The saturation field of the Hubbard model on a two-dimensional net with hexagons and four sites per cell

Spin-½ electrons move on an infinite two-dimensional lattice with sites A, B, C and D in each cell. Each cell's bonds, with the far end's cell offset in brackets, are of three types:
  α: A–D, A–D(1,1)
  β: B–C, C–B(1,1)
  γ: B–D, A–B(1,0)
Coordination numbers are 3 for A and D, 4 for B, and 2 for C.

  H = −Σ_bonds t T_ij + Σ_sites U d_i,

with T_ij = Σ_σ (c†_iσ c_jσ + h.c.), n_i = n_i↑ + n_i↓ and d_i = n_i↑ n_i↓. Here t = 1 and U = 4. There is n = 1 electron per site. A field adds −ω times the total Sᶻ. What is the least ω = ω_c at which the state with all spins up is a ground state?

Bounds are rounded outwards (lower ones down, upper ones up), and Lanczos's values of Δ up. Percentages come from the printed bounds.

A lower bound on ω_c. The polarized state cannot hop, and is an eigenstate of H with energy 0 per site. If one flipped spin changes H by Δ, a dilute gas of them wins for ω < −Δ. Apply 2 S⁻_A + 3 S⁻_B − S⁻_C − 2 S⁻_D, summed over the cells R with phase exp(ik·R) at k = (π, π). Lanczos's recursion from this state has the diagonal elements 0, 4, 1004/253, ≈4.0208, ≈3.9998 and squared couplings 38/3, 506/57, ≈11.616, ≈9.1296. Numbers marked ≈ are rounded from exact fractions, which the later steps use. Two vectors give Δ = 2 − √(4 + 38/3) ≤ −2.0824, and further ones −2.4812, −2.6348 and −2.6893.
A larger basis has every configuration, up to translation, that H reaches in a few steps from a flip within one site. With 136 of them, the lowest Δ is about −2.385 at k = (0, 0), −2.304 at (0, π/2), −2.129 at (0, π), −2.648 at (2π/3, −2π/3), −2.373 at (2π/3, 2π/3), −2.478 at (π, π/2) and −2.694 at (π, π). At k = (π, π) the proved bounds are:
steps | configurations | ω_c is at least
1 | 16 | 2.0920
2 | 42 | 2.4848
3 | 82 | 2.6410
4 | 136 | 2.6934
6 | 290 | 2.7213
9 | 626 | 2.7260
10 | 764 | 2.7262
The flip can also fall apart. A hole at k = (π, π) changes H by at most −3.1027, and a distant down electron at k = (0, 0) by at most 0.8973, so ω_c ≥ 2.2054, which is no better.

An upper bound. Spread the terms of one cell of H − ωSᶻ − μ Σ n_i over equivalent places in a cluster operator h, or in several (I, II, …). The whole is then a positive sum of symmetric copies of these, so if all spins up is lowest in each, it is an exact ground state. The table has the least ω for which this was proved, with each type of term's total shared equally and with the shares optimized. In equal sharing, each of several clusters counts once for every symmetric copy that it has per cell. The equivalent sites are A ~ D. Sites are named by position, so B10 is site B of cell (1,0).
row | sites | bonds | equal weights | optimized | excess over 2.7262 | seconds
(a) | B00 C00; A00 D00; A00 B10 | 1β; 1α; 1γ | 5.212 | 4.481 | 64% | <0.1
(b) | A00 B10 C10; A00 D00 D11 | 1β 1γ; 2α | 4.959 | 4.072 | 49% | 0.1
(c) | A00 B00 D00; B00 C00 B11 | 1α 1γ; 2β | 4.506 | 3.923 | 44% | 0.1
(d) | A00 B00 C00 D00 | 1α 1β 1γ | 4.175 | 3.807 | 40% | <0.1
(e) | A00 B00 C00 D00 D11 | 2α 1β 1γ | 4.584 | 3.667 | 35% | 0.2
(f) | A00 C00 A11 B11 D11 | 2α 1β 1γ | 4.911 | 3.603 | 32% | 0.1
(g) | A00 B00 C00 D00 B11 D11 | 2α 2β 2γ | 3.508 | 3.505 | 29% | 0.3
(h) | A00 B00 C00 A11 B11 D11 | 2α 2β 1γ | 6.334 | 3.424 | 26% | 0.6
(i) | A00 B00 C00 D00 B11 C11 D11 | 2α 3β 2γ | 3.610 | 3.449 | 27% | 2
(j) | A00 C00 A01 A11 B11 C11 D11 | 2α 2β 2γ | 4.421 | 3.362 | 23% | 2

Row (a), with sites numbered from 1 as listed, has bonds β 12 in I, α 12 in II and γ 12 in III. At ω = 4.49 and μ = 2.115, take
  h on I = −2 T_12 − 0.009 d_1 + 4 d_2 − 0.111 n_1 − 2.115 n_2 − 2.245 Sᶻ_1 − 4.49 Sᶻ_2.
  h on II = −2 T_12 + 4.738(d_1 + d_2)/2 − 2.599(n_1 + n_2)/2 − 5.987(Sᶻ_1 + Sᶻ_2)/2.
  h on III = −2 T_12 + 3.262 d_1 + 4.009 d_2 − 1.631 n_1 − 2.004 n_2 − 2.993 Sᶻ_1 − 2.245 Sᶻ_2.
All spins up has −5.5935, −5.5925 and −6.254. With Sᶻ lower by ½, 1, 3/2, … the lowest levels exceed that by about 0.03, 0.006, 3.89, 6.74 on I; 0.57, 0.006, 3.56, 5.99 on II; 1.13, 0.005, 3.71, 5.24 on III. So ω_c ≤ 4.49. The table's 4.481 has a separate certificate, not shown, with less rounded coefficients.

Row (b) has bonds β 23, γ 12 in I and α 12 13 in II. At ω = 4.08 and μ = 1.255, take
  h on I = −2 T_23 − 2 T_12 + 2.568 d_1 + 4 d_2 + 4 d_3 − 0.539 n_1 − 1.255 n_2 − 1.255 n_3 − 3.164 Sᶻ_1 − 4.08 Sᶻ_2 − 4.08 Sᶻ_3.
  h on II = −2(T_12 + T_13)/2 + 3.925 d_1 + 1.507(d_2 + d_3)/2 − 1.714 n_1 − 0.257(n_2 + n_3)/2 − 2.496 Sᶻ_1 − 2.5(Sᶻ_2 + Sᶻ_3)/2.
All spins up has −8.711 and −4.469. The levels exceed that by about 0.08, 0.008, 1.95, 3.62, 7.64, 11.32 on I; 0.06, 0.003, 0.54, 1.15, 3.49, 5.00 on II. So ω_c ≤ 4.08. The table's 4.072 has a separate certificate.

Row (g) has bonds α 14 16, β 23 35, γ 24 56. At ω = 3.51 and μ = 2, take
  h = −2(T_14 + T_16)/2 − 2(T_23 + T_35)/2 − 2(T_24 + T_56)/2 + 2.528 d_1 + 5.472(d_4 + d_6)/2 + 4(d_2 + d_5)/2 + 4 d_3 − 1.264 n_1 − 2.736(n_4 + n_6)/2 − 2(n_2 + n_5)/2 − 2 n_3 − 2.223 Sᶻ_1 − 4.797(Sᶻ_4 + Sᶻ_6)/2 − 3.51(Sᶻ_2 + Sᶻ_5)/2 − 3.51 Sᶻ_3.
All spins up has −15.02. The levels exceed that by about 0.41, 0.004, 0.80, 0.63, 1.71, 1.85, 4.04, 5.28, 7.88, 9.29, 12.20, 14.04. So ω_c ≤ 3.51. The table's 3.505 has a separate certificate.

Row (h) has bonds α 16 46, β 23 35, γ 56. At ω = 3.43 and μ = 2, take
  h = −2(T_16 + T_46)/2 − 0.655 T_23 − 1.345 T_35 − 2 T_56 + 1.469(d_1 + d_4)/2 + 6.531 d_6 − 0.182 d_2 + 4.182 d_5 + 4 d_3 − 0.735(n_1 + n_4)/2 − 3.265 n_6 + 0.091 n_2 − 2.091 n_5 − 2 n_3 − 2.168(Sᶻ_1 + Sᶻ_4)/2 − 4.692 Sᶻ_6 − 0.475 Sᶻ_2 − 2.955 Sᶻ_5 − 3.43 Sᶻ_3.
All spins up has −14.86. The levels exceed that by about 0.001, 0.004, 0.06, 0.23, 0.95, 1.23, 2.17, 2.51, 5.60, 6.78, 11.57, 13.72. So ω_c ≤ 3.43. The table's 3.424 has a separate certificate.

Row (j) is best, and equal weights reach only 3.508. Result: 2.7262 ≤ ω_c ≤ 3.362. So no larger complex can lie more than 0.6358 per flip below the best of the trial states. The upper bound comes from row (j), by a separate certificate that is not shown.